Barta bounds for the 3dπ level of CH⁶⁺ at R = 0.8

An electron in ℝ³ has H = −½Δ − 6/r_A − 1/r_B in atomic units, with A and B fixed 0.8 apart. With ξ = (r_A+r_B)/0.8 and η = (r_B−r_A)/0.8, 3dπ is ρe^(iφ)f(ξ)g(η), in cylindrical ρ and φ, where f has no node and g has one node. We enclose its energy E without any integral.

Bounds are rounded outwards (lower ones down, upper ones up). Gaps come from the printed bounds.

For E = −(25/8)p², 2r_Ar_B(H−E) acts on fg as the sum of
X = −(ξ²−1)∂² − 4ξ∂ + p²(ξ²−1) − 5.6ξ and Y = −(1−η²)∂² + 4η∂ + p²(1−η²) − 4η.
X's lowest eigenvalue α and Y's second β grow with p and cancel at 3dπ, so α + β ≥ 0 at some p proves E ≥ −(25/8)p². Barta's inequality, applied between the nodes, keeps them within the ranges of Xf/f and Yg/g for trial functions with the right numbers of nodes. These ratios have poles unless Xf and Yg vanish at the nodes.

From below, take p = 0.94, t = (ξ−1)/(ξ+1) in [0,1), and f = (ξ+1)^(0.98) e^(−0.94ξ)h(t). Then Xf/f has the term (1.88×2.98 − 5.6)ξ ≥ 0.0024, and the rest is −3.8024 − 1.9404t − [t(1−t)²h″ + (2 − 3.8t − 1.96t²)h′]/h. Put h = exp(∫v dt) with v = 0.35. That makes the rest
−4.5024 − 0.7329t + 0.931t² − 0.1225t³,
whose turning and end values are −4.5024 at t = 0, −4.6551 at 0.43 and −4.4268 at 1. Adding the ξ term's 0.0024, α ≥ −4.653.
Put g = (η−0.31)exp(∫v dη) with v = ℓ + (η−0.31)(0.06 − 0.01η), where ℓ ≈ 0.6859 has the least degree that makes Yg vanish at 0.31. Then Yg/g = 0.8836 − 4η − 0.8836η² − (1−η²)(0.5084 + 0.0642η − 0.0094η² − 0.0013η³ + 0.0001η⁴) + 4η(0.6673 + 0.0631η − 0.01η²) − (−4.3053 − 1.3918η − 0.12η² + 0.02η³), the last bracket coming from differentiating the factor (η−0.31). That is
4.6805 − 0.0031η + 0.0066η² + 0.0055η³ − 0.0095η⁴ − 0.0013η⁵ + 0.0001η⁶,
whose turning and end values are 4.6766 at η = −1, 4.6825 at −0.54, 4.6801 at 0.21, 4.6809 at 0.69 and 4.6788 at 1. So β ≥ 4.676, α + β ≥ 0.023, and E ≥ −(25/8)(0.94)² ≥ −2.762. Here and below, coefficients are shown rounded, but each step and value uses the exact ones.

From above, take p = 0.92, and f = (ξ+1)^(1.04) e^(−0.92ξ)h(t). Then Xf/f has the term (1.84×3.04 − 5.6)ξ ≤ −0.0064, and the rest is −3.994 − 2.122t − [t(1−t)²h″ + (2 − 3.6t − 2.08t²)h′]/h. Put h = exp(∫v dt) with v = 0.38. That makes the rest
−4.754 − 0.898t + 1.079t² − 0.144t³,
whose turning and end values are −4.754 at t = 0, −4.952 at 0.46 and −4.717 at 1. Adding the ξ term's −0.0064, α ≤ −4.72.
Put g = (η−0.31)exp(∫v dη) with v = ℓ + (η−0.31)(0.05 − 0.01η), where ℓ ≈ 0.686 has the least degree that makes Yg vanish at 0.31. Then Yg/g = 0.846 − 4η − 0.846η² − (1−η²)(0.503 + 0.051η − 0.011η² − 0.001η³ + 0.0001η⁴) + 4η(0.670 + 0.053η − 0.01η²) − (−4.325 − 1.392η − 0.1η² + 0.02η³)
= 4.669 + 0.022η − 0.021η² − 0.008η³ − 0.011η⁴ − 0.001η⁵ + 0.0001η⁶,
whose turning and end values are 4.624 at η = −1, 4.674 at 0.39 and 4.651 at 1. So β ≤ 4.68, α + β ≤ −0.04, and E ≤ −(25/8)(0.92)² ≤ −2.645.

At p = 0.94, α's floor −4.653 becomes −5.75 without the coefficient 0.35. At p = 0.94, β's floor 4.676 becomes 3.78 with the node 0.31 at 0.26, 4.01 with the node 0.31 at 0.36, 4.36 without the coefficient 0.06 and 4.62 without the coefficient −0.01. Without (ξ+1)^(0.98), Xf/f would fall like −1.84ξ and give no bound.

Tuning p, the nodes and the polynomials in the two exponents, of the listed degrees in t and η, gives these bounds on E. It starts from a fit to the finite-difference results below. The slack is how far the floors lie under α and β at the true p.
degrees | lower | upper | gap/(−E) | slack under α, β | time
0, 1 | −3.22 | −2.29 | 34% | 1, 0.3 | 20 ms
0, 2 | −3.10 | −2.34 | 28% | 1, 0.03 | 40 ms
1, 3 | −2.751 | −2.681 | 2.6% | 0.02, 0.002 | 50 ms
1, 4 | −2.750 | −2.681 | 2.5% | 0.02, 5×10⁻⁶ | 60 ms
2, 5 | −2.7449 | −2.7427 | 0.080% | 0.003, 3×10⁻⁶ | 80 ms
3, 7 | −2.74378 | −2.74357 | 0.0077% | 9×10⁻⁵, <10⁻⁶ | 70 ms
4, 9 | −2.743752 | −2.743741 | 0.00040% | 2×10⁻⁵, <10⁻⁶ | 90 ms

Finite differences, uncertified, give E ≈ −2.74375 and α = −β ≈ −4.678, with g vanishing at η ≈ 0.310.